Critical couplings of the finite-range well (1 − r)³ in four dimensions, from Birman–Schwinger traces

In the continuum in four dimensions, H = −∇² − g v(r) (ħ = 1, mass ½), with v(r) = (1 − r)³ for r < 1 and v = 0 beyond. Bound states with ℓ = 0 appear at couplings g₁ < g₂ < …. Bound the first two from the sums Tₙ = Σⱼ gⱼ⁻ⁿ, then repeat for ℓ = 1 and for ℓ = 2.

Bounds are rounded outwards (lower ones down, upper ones up). Percentages come from the printed numbers.

At zero energy the radial function is f, with f″ + 3f′/r = −g v f and f(0) = 1. It joins 1/r² at r = 1 when the Jost function D(g) = f(1) + f′(1)/2 vanishes. In f = Σ(−g)ⁿfₙ, with f₀ = 1, the step from v fₙ to fₙ₊₁ turns r^p into r^(p+2)/((p + 2)(p + 4)). With D = Σ(−g)ⁿdₙ, so that dₙ₊₁ = ∫₀¹ r v fₙ dr/2:

v f₀ = 1 − 3r + 3r² − r³
f₁ = r²/8 − r³/5 + r⁴/8 − r⁵/35
d₁ = 1/4 − 1/2 + 3/8 − 1/10 = 1/40 = 0.025
v f₁ = r²/8 − 23r³/40 + 11r⁴/10 − 79r⁵/70 + 37r⁶/56 − 59r⁷/280 + r⁸/35
f₂ = r⁴/192 − 23r⁵/1400 + 11r⁶/480 − 79r⁷/4410 + 37r⁸/4480 − 59r⁹/27720 + r¹⁰/4200
d₂ = 1/64 − 23/400 + 11/120 − 79/980 + 37/896 − 59/5040 + 1/700 = 277/1411200 ≈ 0.0001962868
d₃ = 29761/39956716800, d₄ ≈ 1.658788×10⁻⁹, d₅ ≈ 2.424868×10⁻¹², d₆ ≈ 2.502905×10⁻¹⁵

Decimals are shown rounded, and later steps use unrounded values. D is the determinant Π(1 − g/gⱼ) of a positive kernel, so T₁ = d₁, T₂ = d₁T₁ − 2d₂, and so on by Newton's identities:

T₂ = 1/1600 − 277/705600 = 41/176400 ≈ 0.0002324263
T₃ = 41/7056000 − 277/56448000 + 29761/13318905600 ≈ 3.137979×10⁻⁶
T₄ ≈ 7.8449482×10⁻⁸ − 4.5622227×10⁻⁸ + 1.8620774×10⁻⁸ − 6.635152×10⁻⁹ ≈ 4.481288×10⁻⁸
T₅ ≈ 6.481508×10⁻¹⁰, T₆ ≈ 9.404914×10⁻¹²

Positivity means Tₙ^(−1/n) < g₁ < Tₙ₋₁/Tₙ. By Bonferroni's inequalities, the first zero of D cut off at order n is a lower bound for odd n and an upper one for even n. A validated node count gives 68.83454 < g₁ < 68.83455, and brackets give each printed bound's relative error, from the middle of that interval.

n | Tₙ^(−1/n) | Tₙ₋₁/Tₙ | zero at order n
1 | 40.0 (42%) | none | 40.0 (42%)
2 | 65.5 (4.8%) | 107.6 (56%) | none
3 | 68.30 (0.78%) | 74.1 (7.6%) | 64.9 (5.7%)
4 | 68.73 (0.15%) | 70.1 (1.8%) | 69.39 (0.81%)
5 | 68.812 (0.033%) | 69.14 (0.44%) | 68.796 (0.056%)
6 | 68.8294 (0.0075%) | 68.917 (0.12%) | 68.8366 (0.0030%)

Four traces also define a 2×2 Ritz problem, (T₁ − gT₂)(T₃ − gT₄) = (T₂ − gT₃)², or g² − 687.3919g + 42947.37 = 0. Its roots G₁ ≈ 69.507 and G₂ ≈ 617.88 give g₁ ≤ 69.51, 1.9 times closer than T₃/T₄, and g₂ ≤ 618. Taking G₂⁻⁴ ≈ 6.86×10⁻¹² out of T₄ raises that trace's bound from 68.7304 to g₁ ≥ 68.7330, which removes 2.5% of its error. Taking G₁⁻² ≈ 0.00020699 out of T₂ gives g₂ ≥ 198, which is 21% below the node count's g₂ ≈ 249.46.

For ℓ = 1, the divisor is (p + 2)(p + 6) and D = f(1) + f′(1)/4:
v f₀ = 1 − 3r + 3r² − r³
f₁ = r²/12 − r³/7 + 3r⁴/32 − r⁵/45
d₁ = 1/8 − 1/4 + 3/16 − 1/20 = 1/80 = 0.0125
v f₁ = r²/12 − 11r³/28 + 173r⁴/224 − 8219r⁵/10080 + 1649r⁶/3360 − 77r⁷/480 + r⁸/45
f₂ = r⁴/384 − 11r⁵/1260 + 173r⁶/13440 − 8219r⁷/776160 + 1649r⁸/322560 − 77r⁹/56160 + r¹⁰/6300
d₂ = 2071/33868800 ≈ 0.00006114772
d₃ ≈ 1.628706×10⁻⁷, d₄ ≈ 2.741000×10⁻¹⁰
T₂ = 1/6400 − 2071/16934400 = 23/677376 ≈ 0.00003395455
T₃ = 23/54190080 − 2071/2709504000 + 27072349/55406647296000 ≈ 1.486973×10⁻⁷
T₄ ≈ 1.8587165×10⁻⁹ − 2.0762437×10⁻⁹ + 2.0358831×10⁻⁹ − 1.0963998×10⁻⁹ ≈ 7.219561×10⁻¹⁰
Then g² − 1654.526g + 293742.3 = 0, so 192.9 ≤ g₁ ≤ 202.3 and, from T₃, 329 ≤ g₂ ≤ 1453.

For ℓ = 2, the divisor is (p + 2)(p + 8) and D = f(1) + f′(1)/6:
v f₀ = 1 − 3r + 3r² − r³
f₁ = r²/16 − r³/9 + 3r⁴/40 − r⁵/55
d₁ = 1/12 − 1/6 + 1/8 − 1/30 = 1/120 ≈ 0.008333333
v f₁ = r²/16 − 43r³/144 + 143r⁴/240 − 1687r⁵/2640 + 1547r⁶/3960 − 57r⁷/440 + r⁸/55
f₂ = r⁴/640 − 43r⁵/7920 + 143r⁶/17280 − 241r⁷/34320 + 221r⁸/63360 − 19r⁹/19800 + r¹⁰/8800
d₂ = 7/237600 ≈ 0.00002946128
d₃ ≈ 6.004039×10⁻⁸, d₄ ≈ 8.060542×10⁻¹¹
T₂ = 1/14400 − 7/118800 = 1/95040 ≈ 0.00001052189
T₃ = 1/11404800 − 7/28512000 + 20563/114162048000 = 509/22832409600 ≈ 2.229287×10⁻⁸
T₄ ≈ 1.85773939×10⁻¹⁰ − 3.09988210×10⁻¹⁰ + 5.00336543×10⁻¹⁰ − 3.22421675×10⁻¹⁰ ≈ 5.370060×10⁻¹¹
Then g² − 3128.768g + 1102918 = 0, so 369.4 ≤ g₁ ≤ 405 and, from T₃, 517 ≤ g₂ ≤ 2724.

In these two cases node counts give g₁ ≈ 194.74 and 377.83, and g₂ ≈ 451.74 and 710.54, so g₂/g₁ goes from 3.62 to 2.32 and 1.88. Bargmann's 1/T₁ now falls short of g₁ by 59% and 68%, and T₂^(−1/2) by 12% and 18%. These intervals don't order the second ℓ = 0 level and the first ℓ = 2 level, which the node count puts at g ≈ 249.46 and 377.83.